Six spin-½ bosons on Haldane's sphere at 2l = 7 with Coulomb repulsion, total spin 0

N = 6 spin-½ bosons share the 8 orbitals of one Landau level on a sphere, a finite shell with l = 7/2. That is the value 2l = (3/2) N − 2 of Halperin's singlet ν = 2/3 state. With n_m the number of pairs of angular momentum 2l − m (spin triplets for even m, singlets otherwise), and Haldane's pseudopotentials V_m as coefficients,
H = 1.0012 n₀ + 0.5178 n₁ + 0.4028 n₂ + 0.3491 n₃ + 0.3187 n₄ + 0.3005 n₅ + 0.29 n₆ + 0.2851 n₇.
These are the rounded values for 1/r (in units of e²/εℓ) in the n = 0 Landau level, with r the chord in magnetic lengths ℓ and radius √(7/2). There is no neutralizing background. Bound the lowest energy E with total spin S = 0.

Bounds are rounded outwards (lower ones down, upper ones up), and the certificate's constant down. Gaps come from the printed numbers, and the shares of the excess are rounded to sum to 100%.

The 8 numbers n_m ≥ 0 sum to 15, of which S(S + 1)/2 + 3N(N − 2)/8 = 9 are triplets. Spread evenly over the pair states they give 8.136, the mean energy of all 2,520 states with S = S_z = 0. The best S = 0 vector in 900 occupation states (40 ms) gives E ≤ 5.984. Gaps to the upper bound are given as shares of the 2.152 gained below that mean.

Minimizing ⟨H⟩ over mean n_m, under conditions that every state obeys, bounds E from below. The rank-k density multipole has the square G_k = 6 + 2 Σ R_k(m) n_m ≥ 0, where the 6j symbol in R_k(m) = 8(−1)^m{7/2 7/2 7−m; 7/2 7/2 k} makes it a polynomial in x = (7 − m)(8 − m)/31.5 − 1: R₁ = x, R₂ = (63 x² + 2 x − 21)/40. The spin density gives G′_k = 18 + 2 (Σ_triplet − 3 Σ_singlet) R_k n_m ≥ 0.
With G₁ alone, the minimum 5.663 has n₂ = 25/3, n₃ = 6 and n₄ = 2/3, where R₁ ≈ −0.048, −0.365, −0.619 and G₁ = 0.
With G₁ and G₂ alone, the minimum 5.876 has n₁ = 153/77, n₂ = 9, n₃ = 27/22 and n₇ = 39/14, where R₂ ≈ −0.333, −0.524, −0.333, 1.000 and G₁ = G₂ = 0.
With G₁, …, G₃ alone, the minimum 5.883 has n₁ ≈ 2.11, n₂ = 9, n₃ ≈ 0.570, n₅ = 75/56 and n₇ = 111/56, where R₃ ≈ −0.515, −0.013, 0.437, −0.048, −1.000 and G₁ = G₂ = G₃ = 0.
Each row gives the bound, and the multipole that its minimum violates most (relative to its constant term), both from unrounded n_m.
conditions | E ≥ | gap | worst multipole | time
G_k, k ≤ 1 | 5.663 | 15% | G₂ = −6.7 | <1 ms
G_k, k ≤ 2 | 5.876 | 5.0% | G₃ = −0.78 | <1 ms
G_k, k ≤ 3 | 5.883 | 4.7% | G′₂ = −1.7 | <1 ms
all G_k, G′_k | 5.884 | 4.6% | all ≥ 0 | 2 ms
Onsager's choice, subtracting the potential's own multipole expansion, gives 5.538 (gap 21%).

A rounded certificate for the full linear program subtracts
0.1328 G₁ + 0.0499 G₂ + 0.0088 G₃ + 0.0004 G′₂ − 0.0025 (triplets − 9)
from H, leaving the constant −1.17870 and pair energies ≥ 0.47069. So E ≥ 15·0.47069 − 1.17870 ≥ 5.881. The best trial state's excess of 0.103 over that sits, by unrounded values, in G₂ (49%), G₃ (29%), n₄ (10%) and G′₂ (9%), with the other 3% in smaller terms. The unrounded certificate, which isn't printed, proves the stronger 5.884.

In all, 5.884 ≤ E ≤ 5.984, with the lower bound from the unrounded certificate.

The mean n_m at each optimum, and the structure factor from all the unrounded n_m (uncertified):
m | x | spread evenly | linear program | best trial
0 | 0.78 | 3.75 | 0 | 0.004
1 | 0.33 | 2.79 | 2.14 | 4.29
2 | −0.05 | 2.75 | 8.84 | 4.33
3 | −0.37 | 1.93 | 0.80 | 1.00
4 | −0.62 | 1.75 | 0 | 3.50
5 | −0.81 | 1.07 | 1.07 | 0.55
6 | −0.94 | 0.75 | 0.16 | 1.16
7 | −1.00 | 0.21 | 1.98 | 0.16
G_k/6 for k = 1, …, 7, linear program: 0, 0, 0, 2.67, 1.38, 1.78, 0.24.
Best trial: 0.00, 0.17, 0.56, 0.83, 1.21, 1.50, 1.41.

The same conditions, spin by spin:
S | E ≥ | E ≤
0 | 5.884 | 5.984
1 | 5.881 | 6.270
2 | 5.881 | 6.442
3 | 6.068 | 6.656
The ground state must have S = 0, 1 or 2. A Zeeman term −B S_z forces S = 3 when B > 0.775, and can't when 0 ≤ B < 0.028.